Envelope bounds from Coulomb and oscillator tangents

(a) A particle in two dimensions has H = −∇² + V with V = 8r − 8/(r + 1) + ln(r² + 1)/2 (ħ²/2m = 1). E(n, ℓ) is the level with n radial nodes and angular momentum ℓ. Enclose E(0, 1), E(1, 2) and E(1, 5).
(b) As in (a), with V = 8r − 8/(r + 2) + ln(r² + 2)/2.
(c) As in (a), with V = 8r − 8/(r + 4) + ln(r² + 4)/2.

Bounds are rounded outwards (lower ones down, upper ones up). Percentage gaps come from the rounded numbers as printed.

(a) Here V′ = 8 + r/(r² + 1) + 8/(r + 1)², and
  (r²V′)′ = r²(r² + 3)/(r² + 1)² + 16r/(r + 1)³ + 16r ≥ 0
  (V′/r)′ = −2r/(r² + 1)² − 8(3r + 1)/(r²(r + 1)³) − 8/r² ≤ 0
So V is convex in −1/r and concave in r². It lies above each tangent A − Z/r, with levels A − Z²/(2n + 2ℓ + 1)², and below each tangent B + ω²r², with levels B + ω(4n + 2ℓ + 2).

E(0, 1). The best Coulomb contact solves r³V′ = 9/2, near r = 0.740. At r = 3/4, Z = r²V′ = 30573/4900 and A = V + rV′ = 11941/1225 + ln(25/16)/2, so E ≥ 11941/1225 + ln(25/16)/2 − (10191/4900)² > 5.6. For the oscillator r³V′ = 8 near 0.908. At r = 1, ω² = V′/(2r) = 21/4 and B = V − rV′/2 = (1/2) ln 2 − 5/4, so E ≤ (1/2) ln 2 − 5/4 + 4√(21/4) < 8.3.

E(1, 2). The best Coulomb contact solves r³V′ = 49/2, near r = 1.35. At r = 4/3, Z = r²V′ = 195008/11025 and A = V + rV′ = 75352/3675 + ln(25/9)/2, so E ≥ 75352/3675 + ln(25/9)/2 − (195008/77175)² > 14.6. For the oscillator r³V′ = 50 near 1.74. At r = 5/3, ω² = V′/(2r) = 3903/1360 and B = V − rV′/2 = 1927/816 + ln(34/9)/2, so E ≤ 1927/816 + ln(34/9)/2 + 10√(3903/1360) < 20.0.

E(1, 5). The best Coulomb contact solves r³V′ = 169/2, near r = 2.09. At r = 2, Z = r²V′ = 1672/45 and A = V + rV′ = 1436/45 + (1/2) ln 5, so E ≥ 1436/45 + (1/2) ln 5 − (1672/585)² > 24.5. For the oscillator r³V′ = 128 near 2.42. At r = 5/2, ω² = V′/(2r) = 12786/7105 and B = V − rV′/2 = 18379/2842 + ln(29/4)/2, so E ≤ 18379/2842 + ln(29/4)/2 + 16√(12786/7105) < 29.0.

The bounds, and their gap as a share of the state's kinetic energy, are
level | lower | upper | numerical (uncertified) | kinetic energy (uncertified) | gap
E(0, 1) | 5.6 | 8.3 | 7.47 | 4.64 | 58%
E(1, 2) | 14.6 | 20.0 | 18.52 | 7.87 | 69%
E(1, 5) | 24.5 | 29.0 | 27.70 | 10.6 | 42%

(b) Here V′ = 8 + r/(r² + 2) + 8/(r + 2)², and
  (r²V′)′ = r²(r² + 6)/(r² + 2)² + 32r/(r + 2)³ + 16r ≥ 0
  (V′/r)′ = −2r/(r² + 2)² − 8(3r + 2)/(r²(r + 2)³) − 8/r² ≤ 0
So V is convex in −1/r and concave in r².

E(0, 1). The best Coulomb contact solves r³V′ = 9/2, near r = 0.784. At r = 3/4, Z = r²V′ = 104373/19844 and A = V + rV′ = 50125/4961 + ln(41/16)/2, so E ≥ 50125/4961 + ln(41/16)/2 − (34791/19844)² > 7.5. For the oscillator r³V′ = 8 near 0.953. At r = 1, ω² = V′/(2r) = 83/18 and B = V − rV′/2 = 13/18 + (1/2) ln 3, so E ≤ 13/18 + (1/2) ln 3 + 4√(83/18) < 9.9.

E(1, 2). The best Coulomb contact solves r³V′ = 49/2, near r = 1.39. At r = 3/2, Z = r²V′ = 33759/1666 and A = V + rV′ = 19345/833 + ln(17/4)/2, so E ≥ 19345/833 + ln(17/4)/2 − (33759/11662)² > 15.5. For the oscillator r³V′ = 50 near 1.78. At r = 5/3, ω² = V′/(2r) = 27921/10406 and B = V − rV′/2 = 115453/31218 + ln(43/9)/2, so E ≤ 115453/31218 + ln(43/9)/2 + 10√(27921/10406) < 20.9.

E(1, 5). The best Coulomb contact solves r³V′ = 169/2, near r = 2.13. At r = 2, Z = r²V′ = 106/3 and A = V + rV′ = 95/3 + (1/2) ln 6, so E ≥ 95/3 + (1/2) ln 6 − (106/39)² > 25.1. For the oscillator r³V′ = 128 near 2.45. At r = 5/2, ω² = V′/(2r) = 1550/891 and B = V − rV′/2 = 13097/1782 + ln(33/4)/2, so E ≤ 13097/1782 + ln(33/4)/2 + 16√(1550/891) < 29.6.

The bounds, and their gap as a share of the state's kinetic energy, are
level | lower | upper | numerical (uncertified) | kinetic energy (uncertified) | gap
E(0, 1) | 7.5 | 9.9 | 9.26 | 4.21 | 57%
E(1, 2) | 15.5 | 20.9 | 19.62 | 7.52 | 72%
E(1, 5) | 25.1 | 29.6 | 28.42 | 10.3 | 44%

(c) Here V′ = 8 + r/(r² + 4) + 8/(r + 4)², and
  (r²V′)′ = r²(r² + 12)/(r² + 4)² + 64r/(r + 4)³ + 16r ≥ 0
  (V′/r)′ = −2r/(r² + 4)² − 8(3r + 4)/(r²(r + 4)³) − 8/r² ≤ 0
So V is convex in −1/r and concave in r².

E(0, 1). The best Coulomb contact solves r³V′ = 9/2, near r = 0.808. At r = 4/5, Z = r²V′ = 35578/6525 and A = V + rV′ = 30143/2610 + ln(116/25)/2, so E ≥ 30143/2610 + ln(116/25)/2 − (35578/19575)² > 9.0. For the oscillator r³V′ = 8 near 0.979. At r = 1, ω² = V′/(2r) = 213/50 and B = V − rV′/2 = 107/50 + (1/2) ln 5, so E ≤ 107/50 + (1/2) ln 5 + 4√(213/50) < 11.3.

E(1, 2). The best Coulomb contact solves r³V′ = 49/2, near r = 1.42. At r = 3/2, Z = r²V′ = 115767/6050 and A = V + rV′ = 70489/3025 + ln(25/4)/2, so E ≥ 70489/3025 + ln(25/4)/2 − (115767/42350)² > 16.7. For the oscillator r³V′ = 50 near 1.81. At r = 2, ω² = V′/(2r) = 305/144 and B = V − rV′/2 = 223/36 + (1/2) ln 8, so E ≤ 223/36 + (1/2) ln 8 + 10√(305/144) < 21.8.

E(1, 5). The best Coulomb contact solves r³V′ = 169/2, near r = 2.15. At r = 9/4, Z = r²V′ = 3102543/72500 and A = V + rV′ = 647777/18125 + ln(145/16)/2, so E ≥ 647777/18125 + ln(145/16)/2 − (3102543/942500)² > 26.0. For the oscillator r³V′ = 128 near 2.48. At r = 5/2, ω² = V′/(2r) = 58434/34645 and B = V − rV′/2 = 114019/13858 + ln(41/4)/2, so E ≤ 114019/13858 + ln(41/4)/2 + 16√(58434/34645) < 30.2.

The bounds, and their gap as a share of the state's kinetic energy, are
level | lower | upper | numerical (uncertified) | kinetic energy (uncertified) | gap
E(0, 1) | 9.0 | 11.3 | 10.67 | 3.99 | 58%
E(1, 2) | 16.7 | 21.8 | 20.62 | 7.29 | 70%
E(1, 5) | 26.0 | 30.2 | 29.16 | 10.1 | 42%